Rydberg blockade on a ring of 15, at detuning Δ = 1

15 atoms are numbered around a ring, and first and second neighbours are blockaded. No such pair may be doubly excited. In units of half the Rabi frequency, H = −Σ σˣᵢ − Δk on the allowed configurations, where k counts excited atoms and Δ = 1. Bound the lowest energy E₀.

Bounds, including those on Hψ/ψ, ⟨k⟩ and the cliques' levels, are rounded outwards (lower ones down, upper ones up). Widths come from the printed bounds.

Keeping the blockade only inside the cliques {1,2,3}, {4,5,6}, {7,8,9}, {10,11,12}, {13,14,15} enlarges the space, which can only lower the energy. Each clique is then a superatom whose drive grows as √size, with lowest level −(1 + √(1 + 4×3))/2 > −2.303, so E₀ ≥ −5×2.303 = −11.515.

Off-diagonal elements are ≤ 0, so E₀ ≥ min Hψ/ψ for any ψ > 0 (Barta). The N(k) configurations with k excitations leave at most F(k) atoms free to be excited. Take ψ = 0.77ᵏ. Then Hψ/ψ (last column) is lowest for an excited set that leaves the most free:
k | N | such a set | its free atoms | F | −k/0.77 − k − 0.77F ≥
0 | 1 | {} | {1…15} | 15 | −11.55
1 | 15 | {1} | {4…13} | 10 | −10
2 | 75 | {1,4} | {7…13} | 7 | −9.99
3 | 140 | {1,4,7} | {10,11,12,13} | 4 | −9.98
4 | 75 | {1,4,7,10} | {13} | 1 | −9.97
5 | 3 | {1,4,7,10,13} | {} | 0 | −11.5
So this ψ gives E₀ ≥ −11.55. From above, ψ = 0.7ᵏ weights the rows by N×0.49ᵏ ≈ 1, 7.35, 18.0, 16.5, 4.32, 0.0847. The unrounded weights give ⟨k⟩ ≥ 2.339, so E₀ ≤ −(1 + 2/0.7)⟨k⟩ ≤ −9.02.

Now let ψ be any function of k. Barta gives E₀ ≥ −10.05 if every ratio r(k) = ψ(k+1)/ψ(k) has F(k)r(k) ≤ 10.05 − k − k/r(k−1). Rounding each down:
  r(0) = 10.05/15 → 0.67
  r(1) = (10.05 − 1 − 1/0.67)/10 → 0.7557
  r(2) = (10.05 − 2 − 2/0.7557)/7 → 0.7719
  r(3) = (10.05 − 3 − 3/0.7719)/4 → 0.7908
  r(4) = (10.05 − 4 − 4/0.7908)/1 → 0.9918
and finally 10.05 − 5 − 5/0.9918 ≈ 0.0087 ≥ 0. This is a tridiagonal eigenproblem with squared off-diagonals (k+1)F(k) = 15, 20, 21, 16, 5. Rayleigh's upper bound replaces F(k) by its mean (k+1)N(k+1)/N(k), giving 15, 2²×75/15 ≈ 20.0, 3²×140/75 ≈ 16.8, 4²×75/140 ≈ 8.57, 5²×3/75 ≈ 1.00.

Barta's and Rayleigh's bounds, each optimized separately, with parameters counted after symmetry and widths relative to the 4.1525 that driving provably gains below −5:
  ψ(k), from the two tridiagonal eigenvalues (5 parameters): [−10.0495, −9.0560], 24%
  × a factor per free atom (6 parameters): [−9.4428, −9.1357], 7.4%
  × pair factors at distance 2 in the blockade graph (7 parameters): [−9.3034, −9.1410], 3.9%
  eigenvector (all 309 configurations): [−9.1526, −9.1525]

Eigenvectors also give E₀ ≥ −8.5588 at Δ = 0.75 and −9.8013 at 1.25. By concavity in Δ, the ground state's ⟨k⟩ lies between 4(9.1525 − 8.5588) = 2.3748 and 4(9.8013 − 9.1525) = 2.5952.